Band bottom of a hexagonal array of quantum dots with space group P3̄m1

A particle in the infinite continuum has H = −∇²/(4π²) + V. The cell is spanned by two unit vectors 120° apart and a perpendicular one of length 0.8. With centres in fractional coordinates, V = −0.6 in balls of radius 0.21 centred at (1/3, 2/3, 0.2) and (2/3, 1/3, 0.8); and V = 0 elsewhere. Bound its least energy E₀.

Bounds are rounded outwards (lower ones down, upper ones up), and each term in a sum's upper bound is rounded up. Percentage widths come from the printed numbers.

The balls fill f = 2×(4π/3)×0.21³/(0.8×√3/2) ≈ 0.111984 of the cell. So ⟨V⟩ ≈ −0.0671904, its variance is σ² ≈ 0.03580, and −0.6 ≤ E₀ ≤ −0.0671. Wave vectors are listed in the reciprocal basis, so exp(2πi G·r) is periodic for integers G = (h, j, l), and |G|² = (4/3)[h² + hj + j² + 1.171875l²]. The ground state is periodic, and every wave but the constant has kinetic energy t = |G|² ≥ 4/3. Temple's bound is ⟨V⟩ − σ²/(4/3 − 0.6 − ⟨V⟩) ≥ −0.1120. Capping all those t at 4/3 lowers H to 4/3 + V minus 4/3 times the projector on the constant. So E is a lower bound if 4/3 + V − E is positive, with harmonic mean at least 4/3. At E = −0.1067 that mean is 1/(0.111984/(4/3 − 0.4933) + 0.888016/(4/3 + 0.1067)) ≈ 1.33338.

The Fourier coefficients are V(G) = V f F S, where F = 3(sin x − x cos x)/x³ at x = 2π|G| × radius, and S is the mean of exp(−2πi G·r) over the centres. Let w sum |V(G)|² over a set of equivalent G, so that by Parseval the w total σ². Off the constant, H ≥ t − 0.6, so by the Schur complement any E below 11/15 with Σ w/(t − 0.6 − E) ≤ ⟨V⟩ − E is a lower bound. Try E = −0.0819, with F and w calculated from unrounded values:

G | count | t | x | F | S | w | w/(t − 0.5181) ≤
(1, 0, 0) | 6 | 4/3 | 1.52 | 0.786 | −0.5 | 0.004187 | 0.00514
(0, 0, 1) | 2 | 1.5625 | 1.65 | 0.753 | 0.309 | 0.000489 | 0.00047
(1, 0, 1) | 6 | 139/48 | 2.25 | 0.579 | −0.978 | 0.008676 | 0.00365
(0, 1, 1) | 6 | 139/48 | 2.25 | 0.579 | 0.669 | 0.004060 | 0.00171
(1, 1, 0) | 6 | 4 | 2.64 | 0.456 | 1 | 0.005636 | 0.00162
(2, 0, 0) | 6 | 16/3 | 3.05 | 0.332 | −0.5 | 0.000745 | 0.00016
(1, 1, 1) | 12 | 5.5625 | 3.11 | 0.313 | 0.309 | 0.000505 | 0.00011
(0, 0, 2) | 2 | 6.25 | 3.30 | 0.259 | −0.809 | 0.000397 | 0.00007

The remaining 0.01111, or 31% of σ², has t ≥ 331/48 and adds at most 0.00175. The total, 0.01468, is under ⟨V⟩ − E ≥ 0.01470, so E₀ ≥ −0.0819, which beats −0.1067.

In real space, cut out a ball of radius 0.33 around each dot, with a free (Neumann) wall, which can only lower the energy. These don't overlap, and H ≥ 0 between them. At E = −0.1666 the radial solution sin(qr)/r has q ≈ 4.1364, no node, and u′/u ≈ −1.2626 at r = 0.21. The outer solution, with decay rate 2.56459 and no slope at the wall, has the lower value −1.2633 there. Joined, they make a positive u with Hu ≥ Eu, so E₀ ≥ −0.1666, which is no better than −0.0819.

Now keep all waves below t = Λ, and write [g] for a function's matrix in them. Schur's bound subtracts ([V²] − [V]²)/(Λ − 0.6 − E) from [V]. Capping the kinetic energy at Λ replaces [V] by [1/(Λ + V − E)]⁻¹ − Λ + E, since a positive g is at least [1/g]⁻¹. Either way, E is a lower bound if t plus that matrix has no eigenvalue below E.

waves | Λ | Ritz (upper) | Schur | capped | width/(⟨V⟩ − E₀) | time
1 | 4/3 | −0.067 | −0.110 | −0.107 | 346% | 4 ms
21 | 4 | −0.0757 | −0.0825 | −0.0819 | 54% | 5 ms
47 | 6.90 | −0.0779 | −0.0803 | −0.0802 | 20% | 10 ms
149 | 14.1 | −0.07854 | −0.07929 | −0.07928 | 6.4% | 49 ms
393 | 26.9 | −0.07872 | −0.07898 | −0.07898 | 2.2% | 0.3 s
977 | 148/3 | −0.07876 | −0.07888 | −0.07888 | 1.0% | 2.6 s

So −0.07888 ≤ E₀ ≤ −0.07876. The table's percentages take ⟨V⟩ − E₀ as 0.0115696. From 149 waves on, the width falls about as Λ^−1.5. The Ritz state has kinetic energy 0.013, and 15% of its weight in the balls, which fill 11%.

Second-order perturbation theory has Σw/t ≈ 0.00314 + 0.00031 + 0.00300 + 0.00140 + 0.00141 + 0.00014 + 0.00009 + 0.00006, plus at most 0.00162. Its energy, in [−0.0784, −0.0767], is provably too high.

At other strengths:

V scaled by | ⟨V⟩ | capped, one wave | E₀ from 393 waves
−1 | 0.0672 | 0.0475 | [0.05814, 0.05832]
0.25 | −0.0168 | −0.0187 | [−0.01747, −0.01744]
1 | −0.0672 | −0.1067 | [−0.07898, −0.07872]
4 | −0.2688 | −1.3351 | [−0.5544, −0.5474]